Weighted clusters for a Kitaev–Γ-type model on the hyperoctagon lattice, K = −1, Γ = −0.3

Spins 1/2 with Pauli matrices σ = (X, Y, Z) sit on the infinite hyperoctagon lattice (the cubic three-coordinated net (10,3)-a). Its 3D cell has four sites (A1 to A4), and A4(1,0,0) is A4 shifted by (1,0,0) cells. Each cell's six bonds are equivalent, with K = −1: x-bonds A1–A2, A3–A4(1,0,0); y-bonds A1–A3(0,1,0), A2–A4; z-bonds A1–A4(0,0,−1), A2–A3.
H = Σ K σᵞᵢσᵞⱼ + Γ Σ (σᵅᵢσᵝⱼ + σᵝᵢσᵅⱼ) counts each bond once, with Γ = −0.3. Here γ is the bond's own axis, and α and β are the other two. Bound the ground-state energy per site, e.

Bounds are rounded outwards (lower ones down, upper ones up). Unless stated otherwise, gaps and percentages come from the printed numbers.

Let k be the mean of ⟨σᵞσᵞ⟩ over the bonds and g that of ⟨σᵅσᵝ + σᵝσᵅ⟩ over the bonds. Then e = −1.5 k − 0.45 g. A symmetry that permutes the bonds' axes permutes X, Y and Z with them, by a rotation that includes time reversal if the permutation is odd. One bond is diagonal in Bell states, with levels 1, 1, −0.4, −1.6. Term by term, e ≥ −(3/2) × 1.6 = −2.4000.

Any state bounds e from above. These repeat a unit along the given cell vectors, perhaps with commuting or disjoint gates on top, so that interval arithmetic can evaluate them on the infinite lattice.
optimized unit | repeated by | e ≤
four unentangled spins | (1,0,0) (0,1,0) (0,0,1) | −0.8 + 10⁻⁶
four spins with 6 commuting gates exp(−iθSᶻSᶻ), one a bond, in local axes | (1,0,0) (0,1,0) (0,0,1) | −1.0672
one 16-site cluster | (1,2,1) (1,1,−1) (1,0,1) | −1.0664
one 16-site cluster joined by four 4-site gates | (1,2,1) (1,1,−1) (1,0,1) | −1.1475

For Anderson's cluster bound, spread one cell's total couplings, −6 for k and −1.8 for g, over the matching terms in a cluster, to make an operator W. Averaged over its symmetry copies, ⟨W⟩ = 4e in the ground state, so e ≥ λ/4 for its lowest eigenvalue λ. The weights can be tuned, and other terms added with weights that cancel over equivalent places, since neither changes that average. These are five of 16 clusters tried with tuned weights, each the best trade-off of bound and simplicity in its size range, except IV, picked as a weaker contrast:
I, A1 with its three neighbours: A1, A2, A3(0,1,0), A4(0,0,−1)
II, A1 with two of its three neighbours and four further sites: A1, A3(0,1,0), A4(0,0,−1), A2(0,1,0), A2(0,0,−1), A3(−1,0,−1), A4(1,1,0)
III, A1 with its three neighbours and four further sites: A1, A2, A3(0,1,0), A4(0,0,−1), A2(0,1,0), A2(0,0,−1), A3(−1,0,−1), A4(1,1,0)
IV, a bond with its four neighbours and two further sites: A1, A2, A3, A4, A3(0,1,0), A4(0,0,−1), A3(−1,0,−1), A4(1,1,0)
V, A1 with its three neighbours and six further sites: A1, A2, A3(0,1,0), A4(0,0,−1), A3, A4, A2(0,1,0), A2(0,0,−1), A3(−1,0,−1), A4(1,1,0)

The table has certified lower bounds on e, with the number of free weights in brackets. The gap is from a row's best bound to the best trial state's energy, relative to that energy's magnitude, 1.1475.
cluster | sites | bonds | equal weights | tuned weights | added pair terms | added four-site terms | gap | seconds
I | 4 | 3 | −1.3465 | none free | −1.3465 (1) | none free | 17% | <0.1
II | 7 | 6 | −1.3229 | −1.3102 (4) | −1.2544 (58) | not run | 9.3% | 1
III | 8 | 7 | −1.3761 | −1.2910 (6) | −1.2357 (91) | not run | 7.7% | 4
IV | 8 | 7 | −1.4356 | −1.3135 (6) | −1.2684 (91) | not run | 11% | 5
V | 10 | 9 | −1.3057 | −1.2550 (2) | −1.2277 (32) | not run | 7.0% | 9
On V, tuned weights close 32% of the gap from −1.3057 and added pair terms 17%. The 7 sites of II beat the 8 of IV by 0.014.

Number the sites of V from 1 to 10. Each row's terms share its weight evenly.
for | terms | equal weight | mean in a ground state of that W | tuned weight
k | 1–2, 1–3, 1–4 | −2 | 0.427 | −3.5
k | 2–5, 2–6, 3–7, 3–10, 4–8, 4–9 | −4 | 0.622 | −2.5
g | 1–2, 1–3, 1–4 | −0.6 | 0.790 | −1
g | 2–5, 2–6, 3–7, 3–10, 4–8, 4–9 | −1.2 | 1.172 | −0.8
Equal weights let k be 0.427 on 1–2 but 0.622 on the equivalent 2–5. Tuning gives these two terms the weights −1.2 and −0.42, and both means become 0.539 in a mixture of the tuned W's lowest states. With these rounded weights, interval Cholesky factorization proves W ≥ −5.0203, so e ≥ −1.2551. The table's −1.2550 comes from a separate certificate, with the weights tuned to seven decimals.

That optimum still tells apart operators that the lattice makes equivalent. Added terms equalize the sets (a), (b) and (c) in turn, each the best of up to four tried, using six of the 30 further free weights.
set | added terms | mean just before its turn | weight
(a) | X₁Y₅, X₁Z₆, Y₁X₇, Z₁X₈, Y₁Z₁₀, Z₁Y₉ | 0.258 | −0.09
(a) | X₁Y₈, X₁Z₇, Y₁X₉, Z₁X₁₀, Y₁Z₅, Z₁Y₆ | 0.269 | −0.09
(a) | X₂Y₄, X₂Z₃, X₃Z₄, Y₃X₄, Y₂Z₄, Z₂Y₃ | 0.275 | −0.64
(a) | X₅Y₆, Z₅X₆, Z₈X₉, Y₇X₁₀, Y₈Z₉, Z₇Y₁₀ | 0.391 | 0.82
(b) | X₁Y₁₀, X₁Z₉, Z₁X₅, Y₁X₆, Y₁Z₈, Z₁Y₇ | 0.182 | 0.07
(b) | Y₂X₃, Z₂X₄, Z₃Y₄ | 0.190 | −0.42
(b) | X₇Z₁₀, X₈Y₉, Y₅Z₆ | 0.341 | 0.35
(c) | X₂Y₁₀, X₂Z₉, Z₄X₅, Y₃X₆, Y₃Z₈, Z₄Y₇ | 0.199 | −0.44
(c) | X₃Y₆, X₄Z₅, Z₂X₉, Y₂X₁₀, Y₄Z₇, Z₃Y₈ | 0.299 | 0.44
The four earlier weights are now −2.93, −3.07, −0.9, −0.9. With this rounding, W ≥ −4.9292, so e ≥ −1.2323, a gain of 0.0228. With unrounded weights, the three steps bring 26%, 46% and 28% of the gain. The table's −1.2277 comes from a separate certificate, with all 32 free weights tuned to seven decimals.

The best lower bound is the table's entry for V with added pair terms, whose certificate isn't printed. So −1.2277 ≤ e ≤ −1.1475, which is 0.3475 to 0.4277 below the unentangled state's −0.8. Diagonalizing 16 sites with periods (1,2,1) (1,0,1) (1,0,−1) gives an uncertified −1.1754.
uncertified mean | optimum of cluster V | best trial state | difference × coefficient in e
k | 0.5252 | 0.4847 | 0.0608
g | 0.9774 | 0.9346 | 0.0193
The last column adds up to 0.0801, which differs from cluster V's gap of 0.0802 owing to rounding.

Retuning cluster III, without added terms, at other values of Γ gives these bounds, beside its uncertified means:
Γ | e ≥ | k | g
−0.9 | −2.2331 | 0.53 | 1.06
−0.7 | −1.9158 | 0.54 | 1.05
−0.5 | −1.6011 | 0.55 | 1.04
−0.1 | −0.9909 | 0.56 | 0.97
0.1 | −0.9909 | 0.56 | −0.97
0.5 | −1.6011 | 0.55 | −1.04
Used as a trial state at another Γ, the original ground state has energy e + (1.5 g)(Γ + 0.3), which can't be below that row's bound. Since e ≤ −1.1475, Γ = −0.1 gives g ≥ (−0.9909 + 1.1475)/0.3 ≥ 0.522 and Γ = −0.9 gives g ≤ (−2.2331 + 1.1475)/(−0.9) ≤ 1.207.